Lehmann's bounds on three ¹Σ⁺ levels of LiHe₂H⁶⁺ (line with spacings R, 2R and R, R = 1.25 bohr)

Two electrons move in the continuum around fixed nuclei: He(1), Li, H and He(2) lie on a line in that order, with spacings R, 2R and R, where R = 1.25. In atomic units Ĥ = h₁ + h₂ + 1/r₁₂, with h = −∇²/2 − 2/r_He(1) − 3/r_Li − 1/r_H − 2/r_He(2). Energies omit the nuclear repulsion, 2/1.25 + 6/1.25 + 3/2.5 + 2/3.75 + 6/3.75 + 4/5 ≈ 10.533. The point group is C∞v, of whose rotations about the z axis only multiples of 45° are used to sort the states. In the sector ¹Σ⁺ (totally symmetric), the levels are E₀ ≤ E₁ ≤ …, with each multiplet counted once. Enclose the lowest few together.

Energy bounds are rounded outwards (lower ones and ρ down, upper ones up), and certified gaps are rounded up. Heights above E₀ and their percentages come from the printed bounds.

The states of h below −1.79 are counted by the eigenvalues above 1 of its Birman–Schwinger kernel. Expanding that in 1540 Sturmians, with a bound on the rest, shows that eigenvalue number 19 is at most 0.988, so there are only 18: 8×σ + 4×π + δ. Gaussian orbitals |i⟩ approximate those, and 4×σ + π more allow for correlation. Bounds on their residuals prove h ≥ Σ eᵢ|i⟩⟨i| − 1.79(1 − P), where P projects on all 24. These are the main ones used below, with their radius about the centre of charge, their mean inverse distance from each kind of centre (which shows where they sit) and their e:

orbital | √⟨r²⟩ | ⟨1/r_He(1)⟩ | ⟨1/r_Li⟩ | ⟨1/r_H⟩ | ⟨1/r_He(2)⟩ | e
1σ | 1.19 | 0.89 | 2.92 | 0.39 | 0.26 | −7.093
2σ | 2.15 | 2.10 | 1.04 | 0.29 | 0.21 | −4.748
3σ | 2.62 | 0.22 | 0.30 | 1.04 | 1.79 | −4.131
4σ | 1.76 | 0.39 | 0.69 | 0.80 | 0.67 | −3.291
5σ | 2.2 | 0.47 | 0.65 | 0.73 | 0.56 | −2.680
6σ | 2.3 | 0.74 | 0.73 | 0.50 | 0.39 | −2.348

Without repulsion a configuration has its bare energy, the sum of its e. A state with an electron outside P is only known to lie above −7.093 − 1.79 = −8.883, a ceiling on every bound from these orbitals. Bazley's projection restores part of the repulsion: by Cauchy–Schwarz, 1/r₁₂ is at least the operator that is (Q r₁₂ Q)⁻¹ on a set Q of configurations and 0 elsewhere, so that replacement lowers every level.

Alone in Q, a configuration is lifted by 1/⟨r₁₂⟩, which is less than its true ⟨1/r₁₂⟩, while the others stay at their bare energies. The lowest few are:

sector | configuration | bare | ⟨r₁₂⟩ | bare + 1/⟨r₁₂⟩ | ⟨1/r₁₂⟩
¹Σ⁺ | (1σ)² | −7.093 − 7.093 = −14.186 | 0.7549 | −12.86 | 1.82
¹Σ⁺ | 1σ 2σ | −7.093 − 4.748 = −11.841 | 1.225 | −11.02 | 1.10
¹Σ⁺ | 1σ 3σ | −7.093 − 4.131 = −11.224 | 3.568 | −10.94 | 0.297
¹Σ⁺ | 1σ 4σ | −7.093 − 3.291 = −10.384 | 2.182 | −9.93 | 0.652
¹Σ⁺ | 1σ 5σ | −7.093 − 2.680 = −9.773 | 2.283 | −9.33 | 0.619
¹Σ⁺ | (2σ)² | −4.748 − 4.748 = −9.496 | 1.088 | −8.58 | 1.31
¹Σ⁺ | 1σ 6σ | −7.093 − 2.348 = −9.441 | 1.974 | −8.93 | 0.744

That projection supplies a ρ ≤ Eₙ. Take the lowest n Ritz functions ψ of K correlated Gaussians, with upper bounds λ and residuals r = (Ĥ − λ)ψ. If their matrix of (Ĥ − x)(Ĥ − ρ) has k negative eigenvalues, then at least k levels lie between x and ρ, so Eₙ₋ₖ > x. That is Lehmann's bound. Even with half its kinetic energy, h is certified to stay above −14.1. So with T the electrons' kinetic energy and any s > 0, Ĥ + c ≥ (T + s)/2 for c = 28.2 + s/2. Dividing the product by Ĥ + c gives a weighted bound, in which (ρ + c)μ takes the place of ‖r‖² when x is near λ, for a certified μ ≥ 2⟨r|(T + s)⁻¹|r⟩. For comparison, "one by one" estimates the gap from applying that to single functions from the top down, each taking as its ρ the better of the result for the level above and Bazley's bound on it.

¹Σ⁺ has 12·13/2 (σ⊗σ) + 5·6/2 (π⊗π) + 1·2/2 (δ⊗δ) = 94 configurations. With Q made from the lowest orbitals:

orbitals | size of Q | E₀ ≥ | E₁ ≥ | E₂ ≥ | E₃ ≥
1 | 1 | −12.862 | −11.841 | −11.224 | −10.384
2 | 3 | −12.830 | −11.224 | −10.967 | −10.384
3 | 6 | −12.829 | −10.971 | −10.937 | −10.384
4 | 10 | −12.812 | −10.971 | −10.931 | −9.890
7 | 16 | −12.788 | −10.968 | −10.930 | −9.883
11 | 31 | −12.782 | −10.947 | −10.921 | −9.867
18 | 47 | −12.773 | −10.946 | −10.916 | −9.863
20 | 66 | −12.757 | −10.942 | −10.909 | −9.860
24 | 94 | −12.671 | −10.939 | −10.882 | −9.847

Take n = 3, ρ = −9.847, s = 10 and c = 33.2. In brackets is each Ritz value's gap to its weighted lower bound, with both rounded outwards:

K | λ₀ | λ₁ | λ₂ | seconds
12 | −12.443 (2.905) | −10.790 (3.399) | −10.623 (3.021) | 0.7
24 | −12.506 (0.359) | −10.878 (1.498) | −10.734 (1.415) | 1.3
48 | −12.522 (0.076) | −10.916 (0.324) | −10.758 (0.431) | 3.2
96 | −12.525 (0.012) | −10.923 (0.046) | −10.766 (0.050) | 9.2
192 | −12.52614 (0.00100) | −10.9245 (0.0049) | −10.7670 (0.0051) | 33
384 | −12.52618 (0.00012) | −10.92462 (0.00050) | −10.76714 (0.00056) | 130

At K = 384, the certified gaps compare with the estimates from the matrix's diagonal alone:

level | ‖r‖²/(ρ − λ) | unweighted gap | μ(ρ + c)/(ρ − λ) | weighted gap | one by one
E₀ | 0.604/2.67918 ≈ 0.23 | 0.23 | 1.24×10⁻⁵·23.353/2.67918 ≈ 0.00011 | 0.00012 | 0.00017
E₁ | 0.572/1.07762 ≈ 0.53 | 0.62 | 2.25×10⁻⁵·23.353/1.07762 ≈ 0.00049 | 0.00050 | 0.0032
E₂ | 0.707/0.92014 ≈ 0.77 | 0.69 | 2.15×10⁻⁵·23.353/0.92014 ≈ 0.00055 | 0.00056 | 0.00055

level | leading configurations (uncertified) | best enclosure | height above E₀
E₀ | (1σ)² 95% | [−12.52630, −12.52618] | —
E₁ | 1σ 3σ 98% | [−10.92512, −10.92462] | [1.60106, 1.60168] (±0.019%)
E₂ | 1σ 2σ 92% | [−10.76770, −10.76714] | [1.75848, 1.75916] (±0.019%)